The best order of 8 unequal line charges on a ring

8 classical particles move on a circle of radius 1: 1 of kind A (charge q = 1), 5 of kind B (charge q = 2), 1 of kind C (charge q = 4) and 1 of kind D (charge q = 9). A pair at chord distance r adds −qq′ ln r. Find the order in the ground state, and enclose its energy E₀.

Bounds, including the cost of other orders, are rounded outwards (lower ones down, upper ones up), and the closest rival's energy down and its slack up. Percentages come from the printed bounds.

Clusters first. Each pair is best off diametrically opposite, which gives AB 5 × (−1.3863), AC 1 × (−2.7726), AD 1 × (−6.2383), BB 10 × (−2.7726), BC 5 × (−5.5452), BD 5 × (−12.4766), CD 1 × (−24.9533). So E₀ ≥ −158.74. The sum of a triple's three such pair energies has the minimum (certified as below) ABB −4.499 (×10), ABC −8.163 (×5), ABD −17.882 (×5), ACD −30.378 (×1), BBB −6.592 (×10), BBC −11.229 (×10), BBD −23.796 (×10), BCD −36.441 (×5). Each pair lies in 6 triples, and dividing the total by 6 gives E₀ ≥ −134.00. The 70 clusters of 4, divided by 15, give −117.64. The 56 clusters of 5, divided by 20, give −105.64.

In a fixed cyclic order a pair's angle θ stays between 0 and 2π, and with r = 2 sin(θ/2) its energy has a second derivative of at least (1/4)qq′. Under shifts δ with Σqδ = 0, the pairs' Taylor terms ½ × (1/4)qq′(δ − δ′)² add up to 3Σqδ², as Σq = 24. So trial angles with net torques G (per radian) bound their whole order by E ≥ E_trial − Σ (1/12)G²/q. Take ABBCBBBD at 0, 27.7, 61.3, 107.1, 152.7, 186.1, 220.4, 294.9 degrees. For each later particle, a row gives the distance, the pair energy and the torque on that particle, each calculated from the angles.
A₁ | 0.479, 1.4731047, 4.056 | 1.02, −0.0387908, 1.688 | 1.609, −1.9018331, 1.477 | 1.944, −1.3289921, 0.243 | 1.997, −1.3834593, −0.053 | 1.877, −1.2593346, −0.368 | 1.076, −0.6598464, −7.05
B₂ | 0.578, 2.1922856, 6.624 | 1.278, −1.9594635, 4.818 | 1.774, −2.2929964, 1.041 | 1.965, −2.7011027, 0.382 | 1.988, −2.7479724, −0.223 | 1.448, −6.6675716, −8.571
B₃ | 0.778, 2.0056813, 9.469 | 1.431, −1.4345713, 1.952 | 1.772, −2.2893544, 1.046 | 1.967, −2.7056866, 0.369 | 1.785, −10.4312622, −4.546
C₄ | 0.775, 2.0388162, 9.516 | 1.272, −1.9257076, 4.852 | 1.671, −4.1057302, 2.633 | 1.995, −24.8698359, −1.227
B₅ | 0.575, 2.215482, 6.666 | 1.114, −0.4319763, 2.982 | 1.892, −11.4790446, 3.081
B₆ | 0.59, 2.1122357, 6.481 | 1.626, −8.7524449, 6.443
B₇ | 1.211, −3.4399111, 11.836
particle | G | slack
A₁ | 0.007 | 4.1×10⁻⁶
B₂ | −0.015 | 9.4×10⁻⁶
B₃ | 0.022 | 2.0×10⁻⁵
C₄ | −0.01 | 2.1×10⁻⁶
B₅ | 0.023 | 2.2×10⁻⁵
B₆ | −0.031 | 4.0×10⁻⁵
B₇ | 0.038 | 6.0×10⁻⁵
D₈ | −0.034 | 1.1×10⁻⁵
The rows' pair energies sum to −5.0991516 − 14.176821 − 14.8551932 − 28.8624575 − 9.6955389 − 6.6402092 − 3.4399111. The minimum for ABBCBBBD is therefore in [−82.76946, −82.76928].

trial for ABBCBBBD | lower | upper | gap/(Σ_pairs qq′)
equal spacing | −95 | −76 | 8.3%
equilibrium rounded to 5° | −83.18 | −82.62 | 0.24%
equilibrium rounded to 1° | −82.779 | −82.765 | 0.0061%
equilibrium rounded to 0.1° | −82.76946 | −82.76928 | 7.9×10⁻⁵%
Here Σ_pairs qq′ = 229. Measured from the final upper bound, the cluster bounds leave 33%, 22%, 15% and 10%.

The closest rival, ABBBCBBD, taken at 0, 27.5, 60.6, 93.6, 139.1, 185.4, 220.3, 295, has the torques −0.005, 0.013, 0.016, −0.015, 0.034, −0.029, 0.007, −0.021, so it can't go below its energy less its slack, −82.7576 − 0.0001 = −82.7577. Certifying all 21 orders (up to rotation and reflection) at their equilibria, in interval arithmetic, took 0.02 s. The table has the lowest 14 and the highest two.
rank | order | spacings, each to the nearest degree | E, at least
1 | ABBCBBBD | 28, 34, 46, 46, 33, 34, 74, 65 | −82.76933
2 | ABBBCBBD | 28, 33, 33, 46, 46, 35, 75, 65 | −82.7576
3 | ABCBBBBD | 28, 47, 46, 33, 33, 34, 74, 65 | −82.7427
4 | ABBDBBBC | 26, 34, 74, 74, 34, 33, 46, 37 | −82.7226
5 | ABCBBBDB | 26, 46, 46, 33, 34, 74, 74, 27 | −82.7140
6 | ABBBDBBC | 26, 33, 34, 74, 75, 35, 46, 37 | −82.7073
7 | ABDBBBBC | 27, 75, 74, 34, 33, 33, 45, 38 | −82.7068
8 | ABBCBBDB | 25, 33, 45, 46, 35, 75, 74, 26 | −82.6988
9 | ABBBBCBD | 27, 33, 32, 33, 46, 48, 76, 65 | −82.6965
10 | ABBDBBCB | 25, 34, 74, 75, 35, 46, 45, 25 | −82.6879
11 | ACBBBBBD | 41, 46, 33, 32, 33, 34, 74, 67 | −82.662
12 | ABBBBDBC | 26, 32, 33, 34, 74, 76, 48, 37 | −82.647
13 | ABBBCBDB | 25, 32, 33, 46, 48, 76, 74, 26 | −82.637
14 | ABBCBDBB | 25, 33, 46, 48, 76, 74, 34, 25 | −82.623
20 | ABBBCDBB | 25, 32, 33, 47, 91, 74, 34, 25 | −82.435
21 | ABBBDCBB | 25, 32, 34, 74, 91, 47, 33, 25 | −82.431
The first equilibrium's energy is at most −82.76932. So −82.76933 ≤ E₀ ≤ −82.76932, and the ground state is ABBCBBBD. Any inequivalent order costs at least 0.011 more, about 0.0048% of Σ_pairs qq′.